Ground-state bootstrap of two coupled Kerr oscillators with three-photon driving

Bosonic modes a and b have, with no cut-off on the number of quanta,
  H = a†²a² − a†a + 0.5(a†³ + a³) + b†²b² − b†b + 0.5(b†³ + b³) − 0.25(a†b† + ab).
Bound its lowest eigenvalue E₀ on both sides.

Bounds, including derived ones, are rounded outwards (lower ones down, upper ones up). Widths and growth factors come from the printed numbers, and keep two significant digits.

H conserves a†a − b†b modulo 3. Means are taken in a ground state, averaged over all phase rotations that fix H, (a, b) → (b, a) and complex conjugation, so they are real. The equations of motion are
  [a, H] = 2a†a² + 1.5a†² − a − 0.25b†
  [b, H] = 2b†b² + 1.5b†² − 0.25a† − b
Stationarity, ⟨[O, H]⟩ = 0, gives
  O = ab: 2⟨a†a²b⟩ + 2⟨b†ab²⟩ + 1.5⟨b†a²⟩ + 1.5⟨b†²a⟩ − 0.25⟨a†a⟩ − 2⟨ab⟩ − 0.25⟨b†b⟩ − 0.25 = 0
  O = a³: 6⟨a†a⁴⟩ + 4.5⟨a†²a²⟩ + 3⟨a³⟩ − 0.75⟨b†a²⟩ + 9⟨a†a⟩ + 3 = 0
  O = b³: 6⟨b†b⁴⟩ + 4.5⟨b†²b²⟩ − 0.75⟨b†²a⟩ + 3⟨b³⟩ + 9⟨b†b⟩ + 3 = 0
No operator lowers the ground energy, so ⟨O†[H, O]⟩ ≥ 0:
  O = a: −2⟨a†²a²⟩ − 1.5⟨a³⟩ + ⟨a†a⟩ + 0.25⟨ab⟩ ≥ 0
  O = a†: 2⟨a†²a²⟩ + 1.5⟨a³⟩ + 3⟨a†a⟩ − 0.25⟨ab⟩ − 1 ≥ 0
  O = a†a: −4.5⟨a³⟩ + 0.25⟨ab⟩ ≥ 0
  O = a†b: 2⟨a†²b†a²b⟩ − 2⟨a†b†²ab²⟩ + 1.5⟨b†a³b⟩ − 1.5⟨a†ab³⟩ + 0.25⟨a†a²b⟩ + 4⟨a†b†ab⟩ − 0.25⟨b†ab²⟩ − 2⟨b†²b²⟩ − 1.5⟨b³⟩ + 0.5⟨ab⟩ ≥ 0

For a short certificate, H equals −5.7 + Σ v†Gv, where the positive pivots of G's Gaussian elimination show that it is a sum of squares:
  v = (ab, b†b, a†a, 1), G = [0.0422, 0.114, 0, −0.3225; 0.114, 0.343, −0.0318, −0.87823; 0, −0.0318, 0.46, −0.9726; −0.3225, −0.87823, −0.9726, 4.848], pivots ≈ 0.042, 0.035, 0.43, 0.16
    v†Gv = 0.46a†²a² − 0.0214a†b†ab + 0.114(a†b†²b + b†ab²) + 0.343b†²b² − 1.4852a†a − 0.3225(a†b† + ab) − 1.41346b†b + 4.848
  v = (a², b, a†), G = [0.54, 0.0142, 0.5; 0.0142, 0.00706, 0.01; 0.5, 0.01, 0.467], pivots ≈ 0.54, 0.0067, 0.0026
    v†Gv = 0.54a†²a² + 0.5(a†³ + a³) + 0.0142(a†²b + b†a²) + 0.467a†a + 0.01(a†b† + ab) + 0.00706b†b + 0.467
  v = (b², a†b, a, b†), G = [0.657, −0.114, 0.0861, 0.5; −0.114, 0.0214, −0.0142, −0.0861; 0.0861, −0.0142, 0.0182, 0.0625; 0.5, −0.0861, 0.0625, 0.385], pivots ≈ 0.66, 0.0016, 0.0066, 0.0025
    v†Gv = 0.0214a†b†ab − 0.114(a†b†²b + b†ab²) + 0.657b†²b² − 0.0142(a†²b + b†a²) + 0.5(b†³ + b³) + 0.0182a†a + 0.0625(a†b† + ab) + 0.4064b†b + 0.385
So E₀ ≥ −5.7.

By themselves, squares O†O with O above degree 2 add nothing, since their leading terms can't cancel. They count in the rows that impose both ⟨O†O⟩ ≥ 0 and ⟨O†[H, O]⟩ ≥ 0. The table has the least and greatest ⟨H⟩ that the constraints allow, for all O up to a degree, from exactly checked semidefinite duals. The width between them is relative to 0.794, the best upper bound's gain over the best coherent state, whose energy is about −2.930.

constraints | free moments | lower | upper | width | seconds
squares only | 8 | −5.283 | none | — | 0.02
both, degree 2 | 12 | −5.283 | −0.812 | 5.6 | 0.04
both, degree 3 | 29 | −4.023 | −1.319 | 3.4 | 0.09
both, degree 4 | 52 | −3.7265 | −2.406 | 1.7 | 0.4
both, degree 5 | 78 | −3.7235435 | −3.687 | 0.046 | 3

A trial state with 30 oscillator states a mode gives E₀ ≤ −3.7235414. With constraints left out at degree 5, each bound's distance from the opposite end of the best interval, [−3.7235435, −3.7235414], grows by the factor in brackets:

restriction | lower | upper
O above degree 2 only annihilates | −4.909 (×5.6×10⁵) | −1.304 (×66)
O above degree 2 has at most one creation operator | −3.805 (×39000) | −2.319 (×38)
no O above degree 2 mixes modes | −3.752 (×14000) | −2.562 (×32)
⟨O†[H, O]⟩ ≥ 0 only to degree 4, stationarity kept | −3.723562 (×9.8) | −3.454 (×7.4)
⟨O†O⟩ only to degree 4 | −3.72372 (×85) | −3.418 (×8.4)

With ⟨H⟩ at most the trial state's energy, the constraints bound other means, beside uncertified values.

mean of | certified at degree 5 | an optimum with squares only
a†a | [1.40541, 1.40543] | 2.20
a†²a² | [1.55532, 1.55535] | 2.83
a†b† + ab | [1.96781, 1.96786] | 2.48
a†b†ab | [2.10080, 2.10083] | 5.02

The best coherent state, rounded to a = −1.2 and b = −1.3, gives E₀ ≤ −2.905. On the Fock states |0, 0⟩, |1, 1⟩, |1, 4⟩, |2, 2⟩, |4, 1⟩,
  H = [0, −0.25, 0, 0, 0; −0.25, −2, √6, −0.5, √6; 0, √6, 7, 0, 0; 0, −0.5, 0, 0, 0; 0, √6, 0, 0, 7],
and the vector (0.08, 1, −0.24, 0.15, −0.24) gives E₀ ≤ −3.26. The ratio ⟨a†²a²⟩/⟨a†a⟩² is in [0.7874, 0.7875], so the number distribution is narrower than Poisson's. The covariance of a†a and b†b is positive, in [0.12556, 0.12566].